Ising network of seven spins with a staggered mode

With Pauli matrices X, Y, Z, and no cut-off on the quanta, whose energy is the unit,
H = h + a†a + gV(a + a†), g = 0.2,
h = X₁ + X₂ + X₃ + X₄ + X₅ + X₆ + X₇ + Z₁Z₂ + Z₂Z₃ + Z₂Z₇ + Z₃Z₄ + Z₄Z₅ + Z₄Z₆ + Z₆Z₇,
V = Z₁ − Z₂ + Z₃ − Z₄ + Z₅ − Z₆ + Z₇.
Enclose the lowest energy E.

Bounds are rounded outwards (lower ones down, upper ones up). Gaps come from the printed numbers.

h has the lowest level −8.704. With |A|² = A†A, dropping |a + gV|² leaves h − 0.04V² ≥ −9.458, where
V² = 7 − 2(Z₁Z₂ − Z₁Z₃ + Z₁Z₄ − Z₁Z₅ + Z₁Z₆ − Z₁Z₇ + Z₂Z₃ − Z₂Z₄ + Z₂Z₅ − Z₂Z₆ + Z₂Z₇ + Z₃Z₄ − Z₃Z₅ + Z₃Z₆ − Z₃Z₇ + Z₄Z₅ − Z₄Z₆ + Z₄Z₇ + Z₅Z₆ − Z₅Z₇ + Z₆Z₇).
The bound ignores the commutators
C = [h, V] = −2i(Y₁ − Y₂ + Y₃ − Y₄ + Y₅ − Y₆ + Y₇),
D = [V, C] = −4(X₁ + X₂ + X₃ + X₄ + X₅ + X₆ + X₇),
C†C = 28 − 8(Y₁Y₂ − Y₁Y₃ + Y₁Y₄ − Y₁Y₅ + Y₁Y₆ − Y₁Y₇ + Y₂Y₃ − Y₂Y₄ + Y₂Y₅ − Y₂Y₆ + Y₂Y₇ + Y₃Y₄ − Y₃Y₅ + Y₃Y₆ − Y₃Y₇ + Y₄Y₅ − Y₄Y₆ + Y₄Y₇ + Y₅Y₆ − Y₅Y₇ + Y₆Y₇).

Eigenstates have ⟨[H, Va]⟩ = ⟨(C − V)a − gV²⟩ = 0. Adding cg times this and its adjoint turns the square into |a + g(1 − c)V − gcC|², and leaves h − g²[(1 + c²)V² − c(1 − c)D + c²C†C]. Its lowest level, a lower bound on E for any c, is at least −9.425 at c = 0.05, −9.404 at 0.1, −9.395 at 0.15, −9.397 at 0.2 and −9.413 at 0.25 (near the best of eleven values tried, 50 ms in all). For c = 0.15 the operator is
h − 0.0409V² + 0.0051D − 0.0009C†C = −0.3115 + 0.9796(X₁ + X₂ + X₃ + X₄ + X₅ + X₆ + X₇) + 0.0072(Y₁Y₂ − Y₁Y₃ + Y₁Y₄ − Y₁Y₅ + Y₁Y₆ − Y₁Y₇ + Y₂Y₃ − Y₂Y₄ + Y₂Y₅ − Y₂Y₆ + Y₂Y₇ + Y₃Y₄ − Y₃Y₅ + Y₃Y₆ − Y₃Y₇ + Y₄Y₅ − Y₄Y₆ + Y₄Y₇ + Y₅Y₆ − Y₅Y₇ + Y₆Y₇) + 1.0818(Z₁Z₂ + Z₂Z₃ + Z₂Z₇ + Z₃Z₄ + Z₄Z₅ + Z₆Z₇) − 0.0818(Z₁Z₃ − Z₁Z₄ + Z₁Z₅ − Z₁Z₆ + Z₁Z₇ + Z₂Z₄ − Z₂Z₅ + Z₂Z₆ + Z₃Z₅ − Z₃Z₆ + Z₃Z₇ − Z₄Z₇ − Z₅Z₆ + Z₅Z₇) + 0.9182Z₄Z₆.

The adiabatic bound works with the coordinate q = (a + a†)/2 instead. The zero-point energy of an oscillator of frequency κ gives a†a ≥ (1 − κ²)q² − (1 − κ)/2, and what is left can be minimized at each q. The lowest level of h + 0.4qV is concave in q, so it lies above its chords, and its slope is at most 2.8 in size. At q = 0, ±0.2, …, ±1.6 it is at least −8.704, −8.818, −9.079, −9.407, −9.775, −10.171, −10.589, −11.024, −11.473. With κ = 0.2 the worst piece is −8.081 − 2.09q + 0.96q² − 0.4, at q ≈ 1.089, so E ≥ −9.619. A finer and wider grid gives −9.616 at κ = 0.2, and a coherent state at q = 1.05 gives E ≤ −9.170.

Ritz gives −9.009 with 1 quantum, −9.150 with 2, −9.249 with 4 and −9.264561 with 8. From below, E ≥ x if every 128×128 pivot Fₙ = h + n − x − (n + 1)g²VFₙ₊₁⁻¹V is positive, where a completed square shows Fₙ ≥ n/2 for large n. With that and Ritz at 21 quanta, E is in [−9.2646027, −9.2646026] (0.3 s). Relative to the shift from h's level (≈ 0.561) the gaps are 34% (square), 23% (commutator) and 63% (adiabatic).

uncertified means | h | V² | D | C†C
lowest level at c = 0 | −8.46 | 24.89 | 19.33 | 12.05
at c = 0.15 | −8.42 | 25.86 | 18.88 | 12.60
Ritz state, with ⟨a†a⟩ ≈ 0.83 | −8.25 | 26.84 | 17.87 | 20.27

As g varies, with the lower bounds on the left:
g | square | commutator (c) | adiabatic (κ) | E | coherent state
0.05 | −8.739 | −8.733 (0.2) | −8.755 (0.9) | [−8.725, −8.724] | −8.703
0.1 | −8.852 | −8.829 (0.2) | −8.905 (0.65) | [−8.794, −8.793] | −8.703
0.15 | −9.072 | −9.025 (0.2) | −9.170 (0.4) | [−8.943, −8.942] | −8.795
0.2 | −9.458 | −9.395 (0.15) | −9.616 (0.2) | [−9.265, −9.264] | −9.170
0.3 | −11.064 | −11.009 (0.1) | −11.363 (0.05) | [−10.909, −10.908] | −10.878
0.4 | −13.979 | −13.938 (0.05) | −14.349 (0.05) | [−13.871, −13.870] | −13.854